Bottom of the lowest band, from local energies, in a body-centred tetragonal lattice with space group I4/mmm

A particle in the infinite continuum has H = −∇² + V, where

V = −0.8 C₁
C₁ = cos x cos z + cos y cos z

The coordinates are the phases bᵢ·r of the conventional cell's reciprocal basis, so ∇² = ∂x² + ∂y² + 0.25∂z², with energies in units of ħ²b₁²/2m. Reciprocal vectors G = (h, j, l) have integer entries with h + j + l even, and |G|² = h² + j² + 0.25l². Bound the least energy E₀, which is measured from V's mean.

Bounds are rounded outwards (lower ones down, upper ones up). Percentages come from the printed numbers.

Term by term, V ≥ v = −(0.8×2) = −1.6. To improve on E₀ ≥ −1.6, write H = (∇ + ∇S)†·(∇ + ∇S) + ε, with S real and periodic. Here ε = V + ∇²S − |∇S|² is the local energy of exp(−S). The first term is nonnegative and annihilates exp(−S), so min ε ≤ E₀ ≤ max ε (Barta).

Build S from C₁. Each symmetrized wave C below has −∇²C = tC, so its coefficient in ∇Cᵢ·∇Cⱼ is that in CᵢCⱼ times (tᵢ + tⱼ − t)/2.

wave | t | size at most
C₁ | 1.25 | 2
C₂ = cos 2z | 1 | 1
C₃ = cos x cos y | 2 | 1
C₄ = cos x cos y cos 2z | 3 | 1
C₅ = cos 2x + cos 2y | 4 | 2
C₆ = cos 2x cos 2z + cos 2y cos 2z | 5 | 2

C₁² = 1/2 + (1/2) C₂ + C₃ + C₄ + (1/4) C₅ + (1/4) C₆, so |∇C₁|² = 5/8 + (3/8) C₂ + (1/4) C₃ − (1/4) C₄ − (3/16) C₅ − (5/16) C₆

For S = s₁C₁, ε has mean −0.625 s₁², and its terms include C₁ times −0.8 − 1.25 s₁.

The coefficient −0.64 would make ∇²S cancel V. Tuned for a term-by-term estimate, S = −0.5 C₁ gives
ε = −0.15625 − 0.175 C₁ − 0.09375 C₂ − 0.0625 C₃ + 0.0625 C₄ + 0.046875 C₅ + 0.078125 C₆.
The waves add up to at most 0.8188 in size, so E₀ ≥ −0.976.

Tuned for the true minimum, S = −0.46 C₁ gives
ε = −0.13225 − 0.225 C₁ − 0.07935 C₂ − 0.0529 C₃ + 0.0529 C₄ + 0.039675 C₅ + 0.066125 C₆.
Subdivision proves −0.543 ≤ ε ≤ 0.46 everywhere.

Since min ε is concave in S, it can be maximized numerically, and then proved by subdivision. The listed waves join S in order of their terms' sizes in the last ε above. The shortfall is measured from the upper end of −0.274292 ≤ E₀ ≤ −0.274291, which Ritz's method and a Schur complement give in 874 fully symmetric functions (the ground state is positive, so it has that symmetry).

waves in S | rounded coefficient of C₁ | E₀ ≥ | relative shortfall | time
C₁ | −0.46 | −0.543 | 98% | 38 ms
+ C₂, C₆ | −0.56 | −0.376 | 37% | 0.1 s
+ C₃, C₄, C₅ | −0.58 | −0.342 | 25% | 0.4 s
+ 6 more from the previous row's ε | −0.63 | −0.293 | 6.8% | 0.7 s
+ 12 more from the previous row's ε | −0.64 | −0.2790 | 1.7% | 0.8 s
+ 24 more from the previous row's ε | −0.64 | −0.27474 | 0.16% | 1.9 s

Second-order perturbation theory gives −0.8²×(1/2)/1.25 ≈ −0.2560, which is provably too high, by about 6.7% of |E₀|.

Scale V by λ, and compare the first row's bound and relative shortfall with those of the Schur complement on the 3 functions of least t, which lowers λV among the rest to a floor proved afresh for each λ. Barta's bounds use the unrounded coefficients.

λ | E₀ at most | floor of λV | rounded coefficient in S | Barta | Schur
0.25 | −0.016113 | −0.4 | −0.15 | −0.0485 (201%) | −0.016154 (0.25%)
1 | −0.274291 | −1.6 | −0.46 | −0.543 (98%) | −0.350 (28%)
4 | −3.22 | −6.4 | −1.1 | −3.80 (18%) | −5.70 (77%)
16 | −18.98 | −25.6 | −2.4 | −19.85 (4.6%) | −29.0 (53%)

Barta's bound is the higher only at λ = 4 and 16.